Hydrogen in a spherical cavity with a screening cloud: local-energy bounds

In atomic units, H = −½∇² − 1/r + 0.5 − (1/54)r² acts in the 3D continuum region r < 3, with ψ = 0 at r = 3. The terms after the first two are the potential of a uniform cloud of charge −1 that fills the ball. Bound E, the lowest level with ℓ = 0, from both sides. Levels are counted within that sector.

Bounds, including intermediate ones, are rounded outwards (lower ones down, upper ones up). Gaps and shortfalls come from the printed numbers.

The terms 0.5 − (1/54)r² are at least 1/3. Removing the wall at r = 3 lowers every level, to the Coulomb level n = 1, so E ≥ −1²/(2·1²) + 1/3 ≥ −0.1667. A share 0.95 of the kinetic energy holds −1/r above its level n = 1, −0.5/0.95. The other 0.05 sees the empty cavity, whose lowest level exceeds 0.5483, so E ≥ 0.05·0.5483 − 0.5/0.95 + 1/3 ≥ −0.1656. The tangent 1/r ≤ (1/8)/r² + 2 turns the empty cavity's Bessel order 1/2 into 0. That function's first positive zero exceeds 2.404, so E ≥ 2.404²/18 − 2 + 1/3 ≥ −1.346.

Put r = 3x and write the radial function as f(x). On 0 < x < 1,
  Hf = [−x f″ − 2f′ − (6 − 9x + 3x³)f]/(18x).
The boundary condition is f(1) = 0. If f > 0 inside, E lies between the extremes of the local energy e = Hf/f (Barta). For e to stay finite, f needs f′(0) = −3f(0) (the cusp) and f″(1) = −2f′(1).

For f = a₀ + a₁x + a₂x² + a₃x³ that means 3a₀ + a₁ = 0, a₀ + a₁ + a₂ + a₃ = 0 and a₁ + 3a₂ + 6a₃ = 0, so f = 1 − 3x + 3x² − x³ = (1 − x)(1 − 2x + x²). It has a multiple zero at an end, and gives no two-sided bound.

Degree 5 allows:
  f = (1 − x)(9 − 18x + 20x² − 12x³ + 3x⁴) = 9 − 27x + 38x² − 32x³ + 15x⁴ − 3x⁵,
  f′ = −27 + 76x − 96x² + 60x³ − 15x⁴,
  f″ = 76 − 192x + 180x² − 60x³,
  18x·Hf = 15x − 87x² + 207x³ − 207x⁴ + 39x⁵ + 69x⁶ − 45x⁷ + 9x⁸,
  e = (5 − 24x + 45x² − 24x³ − 11x⁴ + 12x⁵ − 3x⁶)/(54 − 108x + 120x² − 72x³ + 18x⁴).
Expand both polynomials in x^j(1 − x)^(6 − j):
j | numerator | denominator | ratio
0 | 5 | 54 | 0.0926
1 | 6 | 216 | 0.0278
2 | 0 | 390 | 0.0000
3 | 16 | 408 | 0.0392
4 | 22 | 252 | 0.0873
5 | 8 | 84 | 0.0952
6 | 0 | 12 | 0.0000
The denominators are positive, so f has no other zero and e is a weighted mean of the ratios. Rows 2 and 5, rounded outwards, prove 0.0000 ≤ E ≤ 0.0953.

Degree 8 does better:
  f = (1 − x)(298 − 596x + 704x² − 555x³ + 312x⁴ − 125x⁵ + 32x⁶ − 4x⁷) = 298 − 894x + 1300x² − 1259x³ + 867x⁴ − 437x⁵ + 157x⁶ − 36x⁷ + 4x⁸,
  f′ = −894 + 2600x − 3777x² + 3468x³ − 2185x⁴ + 942x⁵ − 252x⁶ + 32x⁷,
  f″ = 2600 − 7554x + 10404x² − 8740x³ + 4710x⁴ − 1512x⁵ + 224x⁶,
  18x·Hf = 246x − 738x² + 1020x³ − 741x⁴ − 69x⁵ + 918x⁶ − 1260x⁷ + 963x⁸ − 435x⁹ + 108x¹⁰ − 12x¹¹,
  e = (82 − 164x + 176x² − 71x³ − 94x⁴ + 212x⁵ − 208x⁶ + 113x⁷ − 32x⁸ + 4x⁹)/(1788 − 3576x + 4224x² − 3330x³ + 1872x⁴ − 750x⁵ + 192x⁶ − 24x⁷).
Expand both polynomials in x^j(1 − x)^(9 − j):
j | numerator | denominator | ratio
0 | 82 | 1788 | 0.045861
1 | 574 | 12516 | 0.045861
2 | 1816 | 39984 | 0.045418
3 | 3457 | 76302 | 0.045307
4 | 4324 | 95628 | 0.045217
5 | 3689 | 81468 | 0.045282
6 | 2144 | 47088 | 0.045532
7 | 812 | 17766 | 0.045705
8 | 180 | 3960 | 0.045455
9 | 18 | 396 | 0.045455
Rows 4 and 0, rounded outwards, prove 0.045216 ≤ E ≤ 0.045862. Subdivision sharpens that to 0.045359 ≤ E ≤ 0.045862, with e least near x = 0.49.

The next level in the sector is Δ ≈ 1.51 higher. Polynomials fitted to flatten e about a numerical solution's energy, checked exactly, give:
degree | lower | upper | gap/Δ | seconds
5 | 0.017 | 0.083 | 0.044 | 0.006
7 | 0.04527 | 0.04570 | 2.8e-4 | 0.01
9 | 0.0454842 | 0.0454928 | 5.7e-6 | 0.01
11 | 0.04548850 | 0.04548863 | 8.6e-8 | 0.02

At E ≈ 0.04549 the eigenfunction's series begins 1 − 3x + 4.36x² − 4.23x³ + 2.90x⁴ − 1.43x⁵, and f/298 begins 1 − 3x + 4.36x² − 4.22x³ + 2.91x⁴ − 1.47x⁵. The printed f of degree 8 has ⟨r⟩ ≈ 1.172, against 1.172 for the eigenfunction (both uncertified). Its bounds are 3.3e-4 Δ apart, while its mean energy is only 3.9e-9 Δ above E (from unrounded values). The comparison bounds fall short of the best upper bound by 0.14 Δ (free atom), 0.14 Δ (shared kinetic energy) and 0.92 Δ (inverse-square tangent).

The sector's lowest level of H + g/r is concave in g, with slope ⟨1/r⟩. Local-energy bounds put it above 0.1601 at g = 0.1, above −0.0753 at g = −0.1 and below 0.0455 at g = 0. The two chords give 1.146 ≤ ⟨1/r⟩ ≤ 1.208.